Three bosons in a harmonic trap with a dimple, in one dimension

Three bosons (ħ = m = 1) move in the continuum on the whole line, in the potential v(x) = 0.5x² − 2 exp(−(x − 0.5)²/0.25). They have the softened dipolar repulsion w(r) = 2/(r² + 0.5625)^(3/2). E is the lowest level, and E′ the second level.

Bounds, including those on v, orbital energies and Onsager's cost, are rounded outwards (lower ones down, upper ones up). Gaps and the percentage recovered come from the printed numbers.

Cutting the line at ±6 with Neumann conditions can only lower E, and v ≥ 17.999 outside. With one, two or three particles out there, their repulsion dropped and the rest bounded as below, the energy is at least 1.101 + 17.999 = 19.100, −0.461 + 2 × 17.999 = 35.537 or 3 × 17.999 = 53.997. So a lower bound for |x| < 6 holds on the whole line, up to 19.100.

Inside the cuts, orbitals 1 to 4 have energies of at least −0.461, 1.199, 2.287, 3.286. Dropping w gives E ≥ −3 × 0.461 = −1.383.

Onsager: w is positive definite, so the three particles with countercharges 0.6, 0.8 and 0.6 at −1.25, 0.25 and 1 have energy ≥ 0, self-terms included. In place of their repulsion, v gains 0.6w(|x + 1.25|) + 0.8w(|x − 0.25|) + 0.6w(|x − 1|), at a cost of ½(3 + 0.6² + 0.8² + 0.6²)w(0) + 0.48w(0.75) + 0.48w(1.5) + 0.36w(2.25) ≤ 11.397. The new levels inside the cuts give E ≥ 3 × 3.453 − 11.397 = −1.038, recovering 7% of w's effect (about 5.25).

A preliminary trial state gives E ≤ 3.87. Bazley's inequality w ≥ P[P(w + c)⁻¹P]⁻¹P − c holds for any projection P and shift c > 0. If P keeps the orbital products with energy under the cutoff 3.87 + 3c, all others stay at or above 3.87, and a finite matrix gives the bound. Projected singly, the pairs in the orbitals (1,1,1), even or odd under exchange, would trade means for harmonic means:
pair | number | ⟨w⟩ | 1/⟨1/(w + 0.5)⟩ − 0.5
(1,1) even | 3 | 2.731 | 1.859
First order is about −1.383 + 3 × 2.731 ≈ 6.810. The cutoff 5.37 keeps 14 states and gives 3.677. The best trial state's main configurations in the first eight orbitals have these uncertified weights.
orbitals | energy | in that matrix's lowest state | in the best trial state
(1,1,3) | −2 × 0.461 + 2.287 = 1.365 | 0.3890 | 0.3830
(1,1,1) | −3 × 0.461 = −1.383 | 0.2648 | 0.2295
(1,1,2) | −2 × 0.461 + 1.199 = 0.277 | 0.2164 | 0.1977
(1,2,2) | −0.461 + 2 × 1.199 = 1.937 | 0.0822 | 0.0785
(1,2,3) | −0.461 + 1.199 + 2.287 = 3.025 | 0.0164 | 0.0239
(1,3,3) | −0.461 + 2 × 2.287 = 4.113 | 0.0102 | 0.0206
(1,2,4) | −0.461 + 1.199 + 3.286 = 4.024 | 0.0071 | 0.0144
all others | – | 0.0139 | 0.0524

Rayleigh–Ritz with walls at ±6 gives upper bounds, and gaps are relative to w's effect, 5.25.
c | cutoff | Neumann states | lower | upper | gap | time
0.5 | 5.37 | 14 | 3.67 | 4.05 | 7.2% | 30 ms
1.5 | 8.37 | 36 | 3.827 | 3.893 | 1.3% | 30 ms
3 | 12.87 | 94 | 3.854 | 3.866 | 0.23% | 40 ms
5 | 18.87 | 252 | 3.8605 | 3.8628 | 0.044% | 60 ms
10 | 33.87 | 1218 | 3.86194 | 3.86206 | 0.0023% | 0.76 s
So 3.86194 ≤ E ≤ 3.86206. The trial state has ⟨Σw⟩ ≈ 2.94 and largest natural occupations 2.417, 0.453, 0.106, 0.017.

The same method encloses the other states.
state | bound without w (inside the cuts) | main orbitals and weight | lower | upper | minus E
second level | 0.277 | (1,1,4), 47% | 4.918431 | 4.918525 | [1.056371, 1.056585]
third level | 1.365 | (1,1,1), 22% | 5.56024 | 5.56040 | [1.69818, 1.69846]

Other repulsions give:
w | E | E′ − E
0.2/(r² + 0.5625)^(3/2) | [−0.58708, −0.58690] | [1.50631, 1.50663]
0.5/(r² + 0.5625)^(3/2) | [0.49518, 0.49583] | [1.28536, 1.28655]
1/(r² + 0.5625)^(3/2) | [1.95701, 1.95798] | [1.08568, 1.08762]
3/(r² + 0.5625)^(3/2) | [5.05800, 5.05809] | [0.98159, 0.98176]